A ring of 16 squares around 1/10 of a flux quantum

A · · · ·
B C D E F
G ○ H ○ I
J ○ ○ ○ K
L M N O P

A flux f = 1/10 threads the hole ○, and the lettered unit squares are field-free, with Neumann walls. Bound the lowest eigenvalue λ₁ of the continuum magnetic Laplacian.

Bounds, including those on the difference between two levels, are rounded outwards (lower ones down, upper ones up). Gaps and that difference come from the printed bounds.

For an upper bound, let ψ have constant modulus, and let its phase change only across the strips from the hole to the outside: C, E, G, I, J, K, M, N and O of length 1; DH of length 2. They add like resistors, to Σ1/length = 19/2, so λ₁ ≤ (π/5)²/(16×19/2) ≤ 0.00260.

From below, split ψ into its means on the squares and a remainder, which costs at least π². That gives 1/λ₁ ≤ 1/a + 1/π², where a is the lowest level of the squares' graph Laplacian, with the phase π/5 on LM. Less 0.00176, that matrix has these Gaussian pivots:

square | neighbours | diagonal | pivot
A | B | 0.99824 | 0.998
B | A C G | 2.99824 | 1.996
C | B D | 1.99824 | 1.497
D | C E H | 2.99824 | 2.330
E | D F | 1.99824 | 1.569
F | E I | 1.99824 | 1.361
G | B J | 1.99824 | 1.263
H | D | 0.99824 | 0.365
I | F K | 1.99824 | 1.137
J | G L | 1.99824 | 1.118
K | I P | 1.99824 | 1.104
L | J M | 1.99824 | 1.092
M | L N | 1.99824 | 1.082
N | M O | 1.99824 | 1.074
O | N P | 1.99824 | 1.067
P | K O | 1.99824 | 1.9×10⁻⁵

All 16 are positive, so a > 0.00176 and λ₁ ≥ 0.00175. On Crouzeix–Raviart triangles of diameter h:

h | edges | Liu's bound | linear Ritz | gap/Ritz | time
1 | 112 | 0.00189 | 0.00224 | 16% | 10 ms
1/2 | 416 | 0.00198 | 0.00212 | 6.6% | 20 ms
1/4 | 1600 | 0.002019 | 0.002075 | 2.7% | 40 ms
1/8 | 6272 | 0.002034 | 0.002057 | 1.1% | 0.2 s

Given Liu's bound on a higher level, Lehmann–Goerisch with quartic elements encloses two.

f | graph bound | given | λ₁ | λ₂ | strips' bound
1/16 | 0.000687 | λ₃ ≥ 0.227 | 0.0007993 to 0.0007995 | 0.1737 to 0.1738 | π²/9728 ≤ 0.00102
1/10 | 0.00175 | λ₃ ≥ 0.241 | 0.002045 to 0.002046 | 0.1618 to 0.1619 | π²/3800 ≤ 0.00260
1/8 | 0.00274 | λ₃ ≥ 0.251 | 0.003194 to 0.003196 | 0.1536 to 0.1537 | π²/2432 ≤ 0.00406
1/4 | 0.0108 | λ₃ ≥ 0.304 | 0.01273 to 0.01274 | 0.1146 to 0.1147 | π²/608 ≤ 0.0163
3/8 | 0.0243 | λ₃ ≥ 0.361 | 0.02833 to 0.02834 | 0.08089 to 0.08090 | 9π²/2432 ≤ 0.0366
7/16 | 0.0325 | λ₃ ≥ 0.389 | 0.03789 to 0.03790 | 0.06676 to 0.06677 | 49π²/9728 ≤ 0.0498
1/2 | 0.0386 | λ₃ ≥ 0.408 | 0.04470 to 0.04471 | 0.05843 to 0.05844 | π²/152 ≤ 0.0650

At f = 1/2 they avoid crossing by 0.0137 to 0.0138, and the lower quartic state has these probabilities, in percent and uncertified:

11.9    ·    ·    ·    ·
10.9 11.2 10.8  8.8  6.9
 8.7    ○ 11.3    ○  4.6
 5.9    ○    ○    ○  2.1
 3.8  1.9  0.4  0.1  0.7